The saturation field of the extended Hubbard model on the kagome lattice

Spin-½ electrons move on an infinite two-dimensional lattice with sites A, B and C in each cell. Each cell's bonds, with the far end's cell offset in brackets, are A–B, A–C, B–C, B–A(1,0), C–A(0,1), B–C(1,−1). Each site has four bonds.

  H = Σ_bonds [−t T_ij + V q_i q_j] + Σ_sites (U/2) q_i²,

with T_ij = Σ_σ (c†_iσ c_jσ + h.c.) and q_i = n_i − 1. Here t = 1, V = 1.5 and U = 4. There is n = 1 electron per site. A field adds −ω times the total Sᶻ. What is the least ω = ω_c at which the state with all spins up is a ground state?

Bounds are rounded outwards (lower ones down, upper ones up), and Lanczos's values of Δ up; a tiny safety margin can shift even round values. Percentages come from the printed bounds.

A lower bound on ω_c. The polarized state cannot hop, and is an eigenstate of H with energy 0 per site. If one flipped spin changes H by Δ, a dilute gas of them wins for ω < −Δ. Apply S⁻_A − S⁻_B, summed over the cells R with phase exp(ik·R) at k = (0, π). Lanczos's recursion from this state has the diagonal elements 0, 2.5, 3.55, 16193/3740, ≈3.5863 and squared couplings 12, 10, 11407/1200, ≈8.3357. Numbers marked ≈ are rounded from exact fractions, which the later steps use. Two vectors give Δ = 1.25 − √(1.5625 + 12) ≤ −2.4327, and further ones −3.0104, −3.1505 and −3.1840.
A larger basis has every configuration, up to translation, that H reaches in a few steps from a flip within one site. With 135 of them, the lowest Δ is about −3.162 at k = (0, 0), −3.180 at (0, π/2), −3.195 at (0, π), −3.184 at (π/3, −π/3), −3.199 at (2π/3, −2π/3), −3.188 at (2π/3, 2π/3) and −3.195 at (π, π/2). At k = (2π/3, −2π/3) the proved bounds are:
steps | configurations | ω_c is at least
1 | 15 | 2.6361
2 | 39 | 3.0624
3 | 81 | 3.1858
4 | 135 | 3.1985
6 | 285 | 3.2014
9 | 603 | 3.2015
Going on to 885 configurations adds nothing at this precision.
The flip can also fall apart. A hole at k = (0, 0) changes H by at most 0.0000, and a distant down electron at k = (0, 0) by at most −2.0000, so ω_c ≥ 2, which is no better.

An upper bound. Spread the terms of one cell of H − ωSᶻ − μ Σ q_i over equivalent places in a cluster operator h. The whole is then a positive sum of symmetric copies of h, so if all spins up is lowest in each, it is an exact ground state. The table has the least ω for which this was proved, with each type of term's total shared equally and with the shares optimized. All sites are equivalent. Sites are named by position, so B10 is site B of cell (1,0).
row | sites | bonds | equal weights | optimized | excess over 3.2015 | seconds
(a) | A00 B00 | 1 | 9.063 | 9.063 | 183% | <0.1
(b) | A00 B00 C00 | 3 | 5.363 | 5.363 | 68% | <0.1
(c) | A00 B00 C00 A01 | 4 | 6.341 | 4.939 | 54% | 0.2
(d) | A01 B01 C01 C10 A11 | 6 | 5.689 | 4.251 | 33% | 0.3
(e) | A01 B01 C01 A02 C10 A11 | 7 | 6.068 | 4.212 | 32% | 1
(f) | A01 B01 C01 A10 B10 C10 A11 | 9 | 5.564 | 3.969 | 24% | 3

Row (a), with sites numbered from 1 as listed, has bonds 12. At ω = 9.07 and μ = 0, take
  h = −6 T_12 + 6(q_1² + q_2²)/2 + 9 q_1 q_2 − 27.21(Sᶻ_1 + Sᶻ_2)/2.
All spins up has −13.605. With Sᶻ lower by ½, 1, 3/2, … the lowest levels exceed that by about 3.80, 0.01, 17.41, 27.21. So ω_c ≤ 9.07. The table's 9.063 has a separate certificate, not shown, with less rounded coefficients.

Row (b) has bonds 12 13 23. At ω = 5.37 and μ = 0, take
  h = −6(T_12 + T_13 + T_23)/3 + 6(q_1² + q_2² + q_3²)/3 + 9(q_1 q_2 + q_1 q_3 + q_2 q_3)/3 − 16.11(Sᶻ_1 + Sᶻ_2 + Sᶻ_3)/3.
All spins up has −8.055. The levels exceed that by about 0.69, 0.008, 2.37, 5.38, 11.43, 16.11. So ω_c ≤ 5.37. The table's 5.363 has a separate certificate.

Row (c) has bonds 12 13 23 34. At ω = 4.95 and μ = −0.5, take
  h = −1.652 T_12 − 3.553(T_13 + T_23)/2 − 0.795 T_34 + 2.172(q_1² + q_2²)/2 + 3.744 q_3² + 0.084 q_4² + 1.13 q_1 q_2 + 6.161(q_1 q_3 + q_2 q_3)/2 + 1.709 q_3 q_4 + 1.236(q_1 + q_2)/2 + 0.479 q_3 − 0.215 q_4 − 8.612(Sᶻ_1 + Sᶻ_2)/2 − 5.302 Sᶻ_3 − 0.936 Sᶻ_4.
All spins up has −7.425. The levels exceed that by about 0.16, 0.007, 0.01, 0.56, 2.17, 5.59, 11.43, 14.85. So ω_c ≤ 4.95. The table's 4.939 has a separate certificate.

Row (d) has bonds 12 13 23 24 25 45. At ω = 4.26 and μ = −0.098, take
  h = −4.255(T_12 + T_23 + T_24 + T_25)/4 − 1.745(T_13 + T_45)/2 + 2.081(q_1² + q_3² + q_4² + q_5²)/4 + 3.919 q_2² + 8.652(q_1 q_2 + q_2 q_3 + q_2 q_4 + q_2 q_5)/4 + 0.348(q_1 q_3 + q_4 q_5)/2 + 0.137(q_1 + q_3 + q_4 + q_5)/4 + 0.157 q_2 − 8.351(Sᶻ_1 + Sᶻ_3 + Sᶻ_4 + Sᶻ_5)/4 − 4.429 Sᶻ_2.
All spins up has −6.39. The levels exceed that by about 0.006, 0.005, 0.008, 0.53, 0.95, 2.57, 4.09, 6.03, 10.36, 12.78. So ω_c ≤ 4.26. The table's 4.251 has a separate certificate.

Row (f) is best, and equal weights reach only 5.363. Result: 3.2015 ≤ ω_c ≤ 3.969. So no larger complex can lie more than 0.7675 per flip below the best of the trial states. The upper bound comes from row (f), by a separate certificate that is not shown.